Two-photon Rabi model with a Kerr term: which of two sectors lies lower

A doublet (σz = ±1, σ₊ = σ₋† = |↑⟩⟨↓|) couples to an untruncated oscillator a. In units of a's quantum,
H = a†a + 0.1σz + 0.02a†²a² + 0.3(a² + a†²)(σ₊ + σ₋).
E₁ is the lowest energy among the states that H connects to |0,↓⟩ (no quanta), and E₂ the same for |1,↑⟩. Enclose E₂ − E₁.

Bounds are rounded outwards (lower ones down, upper ones up), and pivots are rounded down. Gaps come from the printed numbers.

First sector. a²σ₊ annihilates |0,↓⟩, and a†²σ₊ and a†²σ₋ alternately generate |0,↓⟩, |2,↑⟩, |4,↓⟩, |6,↑⟩, |8,↓⟩, …. In this chain d(n) = ⟨n|H|n⟩ and β(n) = ⟨n−1|H|n⟩², counting sites from 0.
|4j,↓⟩: d(2j) = 4j − 0.1 + 0.02(4j)(4j−1) = 0.32j² + 3.92j − 0.1, β(2j) = 0.09(4j)(4j−1).
|4j+2,↑⟩: d(2j+1) = (4j+2) + 0.1 + 0.02(4j+2)(4j+1) = 0.32j² + 4.24j + 2.14, β(2j+1) = 0.09(4j+2)(4j+1).
Thus d = −0.1, 2.14, 4.14, 6.7, 9.02, 11.9, 14.54, 17.74, … and β = 0, 0.18, 1.08, 2.7, 5.04, 8.1, 11.88, 16.38, ….

Second sector. a²σ₋ annihilates |1,↑⟩, and a†²σ₋ and a†²σ₊ alternately generate |1,↑⟩, |3,↓⟩, |5,↑⟩, |7,↓⟩, |9,↑⟩, ….
|4j+1,↑⟩: d(2j) = (4j+1) + 0.1 + 0.02(4j+1)(4j) = 0.32j² + 4.08j + 1.1, β(2j) = 0.09(4j+1)(4j).
|4j+3,↓⟩: d(2j+1) = (4j+3) − 0.1 + 0.02(4j+3)(4j+2) = 0.32j² + 4.4j + 3.02, β(2j+1) = 0.09(4j+3)(4j+2).
Thus d = 1.1, 3.02, 5.5, 7.74, 10.54, 13.1, 16.22, 19.1, … and β = 0, 0.54, 1.8, 3.78, 6.48, 9.9, 14.04, 18.9, ….

In the first sector, ψ = (20, −4, 1) has Σψ² = 417 and Σdψ² = −40 + 34.24 + 4.14 = −1.62, and the links subtract 2(80√0.18 + 4√1.08) ≥ 76.19, so ⟨H⟩ ≤ (−1.62 − 76.19)/417 ≤ −0.186. For any weight q > 0, a link can lower the energy by at most qψ(n)² + (β/q)ψ(n−1)², by a completed square. So H ≥ diag R, with R(n) = d(n) − q(n) − β(n+1)/q(n+1) and q(0) = 0. In the second sector, q(2j) = 0.8(4j+1) and q(2j+1) = 0.8(4j+3) give, for n ≥ 1,
R(2j) = 0.32j² + 4.08j + 1.1 − 0.8(4j+1) − 0.1125(4j+2) = 0.32j² + 0.43j + 0.075,
R(2j+1) = 0.32j² + 4.4j + 3.02 − 0.8(4j+3) − 0.1125(4j+4) = 0.32j² + 0.75j + 0.17.
Beyond site 3, R(n) ≥ R(4) = 2.215 ≥ x = 0.795, so there the pivots of H − x, eliminated inwards by p(n) = d(n) − x − β(n+1)/p(n+1), are at least q(n). From q(4) = 7.2, rounding down:
p(3): 6.945 − 6.48/7.2 → 6.045
p(2): 4.705 − 3.78/6.045 → 4.079
p(1): 2.225 − 1.8/4.079 → 1.783
p(0): 0.305 − 0.54/1.783 → 0.002
All are positive, so E₂ ≥ 0.795 > −0.186 ≥ E₁.

Conversely, for E₂, ψ = (50, −21, 7, −2) has Σψ² = 2994 and Σdψ² = 2750 + 1331.82 + 269.5 + 30.96 = 4382.28, and the links subtract 2(1050√0.54 + 147√1.8 + 14√3.78) ≥ 1992, so ⟨H⟩ ≤ (4382.28 − 1992)/2994 ≤ 0.799. For E₁, q(2j) = 0.9(4j) and q(2j+1) = 0.9(4j+2) give
R(2j) = 0.32j² + 3.92j − 0.1 − 0.9(4j) − 0.1(4j+1) = 0.32j² − 0.08j − 0.2,
R(2j+1) = 0.32j² + 4.24j + 2.14 − 0.9(4j+2) − 0.1(4j+3) = 0.32j² + 0.24j + 0.04.
Beyond site 3, R(n) ≥ R(4) = 0.92 ≥ x = −0.189, and from q(4) = 7.2:
p(3): 6.889 − 5.04/7.2 → 6.189
p(2): 4.329 − 2.7/6.189 → 3.892
p(1): 2.329 − 1.08/3.892 → 2.051
p(0): 0.089 − 0.18/2.051 → 0.001
Hence 0.981 ≤ E₂ − E₁ ≤ 0.799 + 0.189 = 0.988.

With more digits, and the two gaps' sum relative to the splitting of about 0.985:
last site kept | E₁ | E₂ | both gaps/splitting | decided | time
1 | [−0.189, −0.177] | [0.795, 0.852] | 0.070 | yes | 7 ms
2 | [−0.1880, −0.1866] | [0.7961, 0.8052] | 0.011 | yes | 7 ms
3 | [−0.18780, −0.18766] | [0.7969, 0.7982] | 0.0015 | yes | 8 ms
4 | [−0.187775, −0.187763] | [0.79714, 0.79728] | 1.5e-4 | yes | 8 ms
5 | [−0.18777244, −0.18777151] | [0.797169, 0.797182] | 1.4e-5 | yes | 9 ms
So 0.984940 ≤ E₂ − E₁ ≤ 0.984955 from the last row, against 1.2 without the coupling. The last row's upper states have ⟨a†a⟩ ≈ 0.0948 and ⟨σz⟩ ≈ −0.918, against ⟨a†a⟩ ≈ 1.36 and ⟨σz⟩ ≈ 0.712 (uncertified).

With the couplings scaled by λ:
λ | E₂ − E₁
0.25 | [1.18, 1.19]
0.5 | [1.14, 1.15]
0.75 | [1.08, 1.09]
1 | [0.984, 0.985]
1.25 | [0.848, 0.849]
1.5 | [0.662, 0.663]
2 | [0.117, 0.118]